Casimir inequalities for the spin-1 Heisenberg strip of corner-sharing triangles with pendant spins

Each cell n ∈ ℤ has spins aₙ, bₙ and cₙ of length 1 (ħ = 1), and

H = Σₙ [4 (aₙ·bₙ + bₙ·aₙ₊₁) + 8 aₙ·aₙ₊₁ + bₙ·cₙ].

Bound the ground-state energy per cell, e, in exact rationals by adding angular momenta.

Bounds and percentage ranges are rounded outwards (lower ends down, upper ends up), but a fraction's decimal after ≈ is rounded to the nearest. The gap and percentages come from the printed bounds.

Averaged over n, let x = ⟨aₙ·bₙ + bₙ·aₙ₊₁⟩/2, y = ⟨aₙ·aₙ₊₁⟩ and z = ⟨bₙ·cₙ⟩, so that e = 8x + 8y + z. A block here is two groups of spins, with one coupling inside each and one between them. The pairs in a group of total length A add up to [A(A + 1) − Σs(s + 1)]/2, and groups of lengths A ≥ B have a scalar product in [−B(A + 1), AB]. A block's lowest level, averaged over its images under the lattice's symmetries, is a linear inequality on the means, and a linear program combines these.

Single bonds give x ≥ −2, y ≥ −2 and z ≥ −2, so e ≥ −16 − 16 − 2 = −34.

Blocks of three spins:
- With a₁ + a₂ of length 0, 1 or 2, b₁·(a₁ + a₂) + 2 a₁·a₂ is at least 0 − 4 = −4, −2 − 2 = −4 or −3 + 2 = −1, so x + y ≥ −2 (the last optimum had −4).
Then e = 8(x + y) + z ≥ −16 − 2 = −18. An optimal point is x = −1/2, y = −3/2, z = −2. Such blocks of four, five or six gain nothing in x, y and z alone.

Bring in the uncoupled p = ⟨aₙ·cₙ + cₙ·aₙ₊₁⟩/2, which must cancel in the end:
- With a₁ + c₁ + a₂ of length 0, 1, 2 or 3, 2 b₁·(a₁ + c₁ + a₂) + a₁·c₁ + a₁·a₂ + c₁·a₂ is at least 0 − 3 = −3, −4 − 2 = −6, −6 + 0 = −6 or −8 + 3 = −5, so 4x + y + 2z + 2p ≥ −6.
- a₂·(a₁ + a₃) ≥ −1×(2 + 1), so y ≥ −3/2.
- With a₁ + a₂ of length 0, 1 or 2, −c₁·(a₁ + a₂) + a₁·a₂ is at least 0 − 2 = −2, −1 − 1 = −2 or −2 + 1 = −1, so y − 2p ≥ −2.
Then e = 6(x + y) + (1/2)(4x + y + 2z + 2p) + y + (1/2)(y − 2p) ≥ −12 − 3 − 3/2 − 1 = −35/2 = −17.5. An optimal point is x = −1/2, y = −3/2, z = −3/2, p = 1/4.

Bring in the uncoupled q = ⟨bₙ·bₙ₊₁⟩, r = ⟨aₙ·bₙ₊₁ + bₙ·aₙ₊₂⟩/2 and t = ⟨aₙ·aₙ₊₂⟩, which must cancel in the end:
- With a₁ + b₁ + b₂ + a₃ of length 0, 1, 2, 3 or 4, 3 a₂·(a₁ + b₁ + b₂ + a₃) + a₁·b₁ + a₁·b₂ + a₁·a₃ + b₁·b₂ + b₁·a₃ + b₂·a₃ is at least −4, −9, −10, −10 or −9, so 8x + 6y + q + 2r + t ≥ −10.
- With a₁ + b₁ + a₃ of length 0, 1, 2 or 3, 3 a₂·(a₁ + b₁ + a₃) + a₁·b₁ + a₁·a₃ + b₁·a₃ is at least 0 − 3 = −3, −6 − 2 = −8, −9 + 0 = −9 or −12 + 3 = −9, so 4x + 6y + r + t ≥ −9.
- With a₁ + b₁ and b₂ + a₃ of lengths (0, 0), (0, 1), (0, 2), (1, 0), (1, 1), (1, 2), (2, 0), (2, 1) or (2, 2), −3 (a₁ + b₁)·(b₂ + a₃) + a₁·b₁ + 3 b₂·a₃ is at least −8, −5, 1, −7, −7, −4, −5, −8 or −8, so 4x − 3q − 6r − 3t ≥ −8.
- With a₁ + b₁ of length 0, 1 or 2, −2 a₃·(a₁ + b₁) + a₁·b₁ is at least 0 − 2 = −2, −2 − 1 = −3 or −4 + 1 = −3, so x − 2r − 2t ≥ −3.
Then e = (1/2)(4x + y + 2z + 2p) + (9/58)(8x + 6y + q + 2r + t) + (88/87)(4x + 6y + r + t) + (3/58)(4x − 3q − 6r − 3t) + (44/87)(x − 2r − 2t) + (1/2)(y − 2p) ≥ −3 − 45/29 − 264/29 − 12/29 − 44/29 − 1 = −481/29 ≈ −16.5862. An optimal point is x = −13/29, y = −41/29, z = −49/29, p = 17/58, q = 5/29, r = 18/29, t = 19/29.

All two-group blocks of up to six among seven consecutive spins (ordered a₁, b₁, c₁, a₂, …), with 13 unknowns, stay at −481/29. The uncoupled p, q, r and t were picked with hindsight, by trying subsets of the means in this program's certificate.

From above, take products of blocks in which two groups at full length are coupled to their least total spin. The projection theorem gives the moments, and a bond between blocks has their product. Periods of 1, 2 and 3 cells were searched.
- Single spins, repeated every two cells: point a₁, c₁, b₂ up and b₁, a₂, c₂ down. Then x = (−2×1 + 2×1)/4 = 0, y = −1 and z = −1, so e ≤ −9.
- Pairs, repeated every two cells: couple b₁ with c₁ to a singlet, so that ⟨b₁·c₁⟩ = −2; likewise b₂ with c₂; point a₁ up and a₂ down. Then x = 0, y = −1 and z = −2, so e ≤ −10.
- Up to five spins, repeated every three cells: couple a₁ + a₃ (spin 2) with a₂ + b₃ (spin 2) to a singlet, so that, for example, ⟨a₁·a₂⟩ = −3/2; couple b₁ with c₁ to a singlet, so that ⟨b₁·c₁⟩ = −2; likewise b₂ with c₂; point c₃ up. Then x = (5×0 − 3/2)/6 = −1/4, y = (−2×3/2 + 0)/3 = −1 and z = (−2×2 + 0)/3 = −4/3, so e ≤ −34/3 ≈ −11.3333.

Numerically, locally translation-invariant density matrices on 7 spins certify e ≥ −15.005 (0.9 s for the best cluster tried), and a matrix-product state of bond dimension 32 certifies e ≤ −14.113 (4 s). The gap between the rational bounds −481/29 and −34/3 is 5.25, about 37% of |e| ≈ 14.113. By the numerical bounds, the rational lower bound's own error is 30 to 48% of that gap.

The matrix-product state has x = −0.2770, y = −1.2516, z = −1.8848, p = 0.2276, q = −0.1203, r = 0.2729 and t = 0.5760 (uncertified). Its excess over −481/29, which includes its own error, is the sum of each inequality's slack times its multiplier:

inequality | slack | multiplier | product
4x + y + 2z + 2p ≥ −6 | 0.3260 | 1/2 | 0.1630
8x + 6y + q + 2r + t ≥ −10 | 1.2759 | 9/58 | 0.1980
4x + 6y + r + t ≥ −9 | 1.2313 | 88/87 | 1.2455
4x − 3q − 6r − 3t ≥ −8 | 3.8875 | 3/58 | 0.2011
x − 2r − 2t ≥ −3 | 1.0252 | 44/87 | 0.5185
y − 2p ≥ −2 | 0.2932 | 1/2 | 0.1466

These products, from the rounded means, add up to 2.4727.